Driven two-photon Jaynes–Cummings model: fourth level of a sector

A doublet (σz = ±1, σ₊ = σ₋† = |↑⟩⟨↓|) couples to an untruncated oscillator a. In units of a's quantum,
H = a†a + 0.25σz + 0.4(a²σ₊ + a†²σ₋) + (σ₊ + σ₋).
Enclose the fourth-lowest eigenvalue E among the states that H connects to |0,↓⟩ (no quanta).

Bounds are rounded outwards (lower ones down, upper ones up). Gaps come from the printed numbers.

a²σ₊ annihilates |0,↓⟩, and σ₊ and a†²σ₋ alternately generate |0,↓⟩, |0,↑⟩, |2,↓⟩, |2,↑⟩, |4,↓⟩, …. In this chain d(n) = ⟨n|H|n⟩ and β(n) = ⟨n−1|H|n⟩², counting sites from 0.
|2j,↓⟩: d(2j) = 2j − 0.25, β(2j) = 0.16(2j)(2j−1).
|2j,↑⟩: d(2j+1) = 2j + 0.25, β(2j+1) = 1.
Thus d = −0.25, 0.25, 1.75, 2.25, 3.75, 4.25, 5.75, 6.25, … and β = 0, 1, 0.32, 1, 1.92, 1, 4.8, 1, ….

For any weight q > 0, a link can lower the energy by at most qψ(n)² + (β/q)ψ(n−1)², by a completed square. So H ≥ diag R, with R(n) = d(n) − q(n) − β(n+1)/q(n+1) and q(0) = 0. For the tail, q(2j) = 0.5(2j) and q(2j+1) = 1.6 give
R(2j) = 2j − 0.25 − 0.5(2j) − 0.625 = j − 0.875,
R(2j+1) = 2j + 0.25 − 1.6 − 0.32(2j+1) = 1.36j − 1.67.
Beyond site 10, R(n) ≥ R(12) = 5.125 ≥ x = 2.088, so there the pivots of H − x, eliminated inwards by p(n) = d(n) − x − β(n+1)/p(n+1), are at least q(n). From q(11) = 1.6, rounding down:
p(10): 7.662 − 1/1.6 → 7.037
p(9): 6.162 − 14.4/7.037 → 4.115
p(8): 5.662 − 1/4.115 → 5.418
p(7): 4.162 − 8.96/5.418 → 2.508
p(6): 3.662 − 1/2.508 → 3.263
p(5): 2.162 − 4.8/3.263 → 0.69
p(4): 1.662 − 1/0.69 → 0.212
p(3): 0.162 − 1.92/0.212 → −8.895
p(2): −0.338 + 1/8.895 → −0.226
p(1): −1.838 + 0.32/0.226 → −0.423
p(0): −2.338 + 1/0.423 → 0.026
With three negative pivots, Sylvester's law of inertia allows at most three levels below x, so E ≥ 2.088.

Cutting the chain after site 10 can only raise each level (Ritz). At x = 2.09, rounding up:
p(10): 7.66 → 7.66
p(9): 6.16 − 14.4/7.66 → 4.281
p(8): 5.66 − 1/4.281 → 5.427
p(7): 4.16 − 8.96/5.427 → 2.509
p(6): 3.66 − 1/2.509 → 3.262
p(5): 2.16 − 4.8/3.262 → 0.689
p(4): 1.66 − 1/0.689 → 0.209
p(3): 0.16 − 1.92/0.209 → −9.026
p(2): −0.34 + 1/9.026 → −0.229
p(1): −1.84 + 0.32/0.229 → −0.442
p(0): −2.34 + 1/0.442 → −0.077
Four are negative, so E < 2.09.

Likewise, with more digits and enough sites to converge, for levels 1 to 5:
level | uncoupled | lower | upper
1 | −0.25 | −1.0814 | −1.0813
2 | 0.25 | 0.5118 | 0.5119
3 | 1.75 | 1.0965 | 1.0966
4 | 2.25 | 2.0889 | 2.0890
5 | 3.75 | 2.7530 | 2.7531
Levels 2 and 3 stay at least 0.584 apart.

Levels 3 to 5 have the mean spacing D ≈ 0.828. Each row is a separate certificate, whose pivots keep more digits than the worked ones.
last site kept | lower (pivots) | upper (chain cut there) | gap/D | time
3 | 1.05 (tail) | 3.09 | 2.5 | 3 ms
4 | 1.05 (tail) | 2.49 | 1.7 | 2 ms
6 | 2.051 | 2.141 | 0.11 | 3 ms
8 | 2.0857 | 2.0905 | 0.0058 | 3 ms
11 | 2.0889041 | 2.0889136 | 1.1e-5 | 4 ms
13 | 2.088908944 | 2.088908991 | 5.7e-8 | 4 ms
(tail): set by the least R further out.

The uncertified eigenvector's largest weights are 32% on |4,↑⟩, 29% on |2,↓⟩ and 15% on |4,↓⟩, with ⟨a†a⟩ ≈ 3.57 and ⟨σz⟩ ≈ −0.205.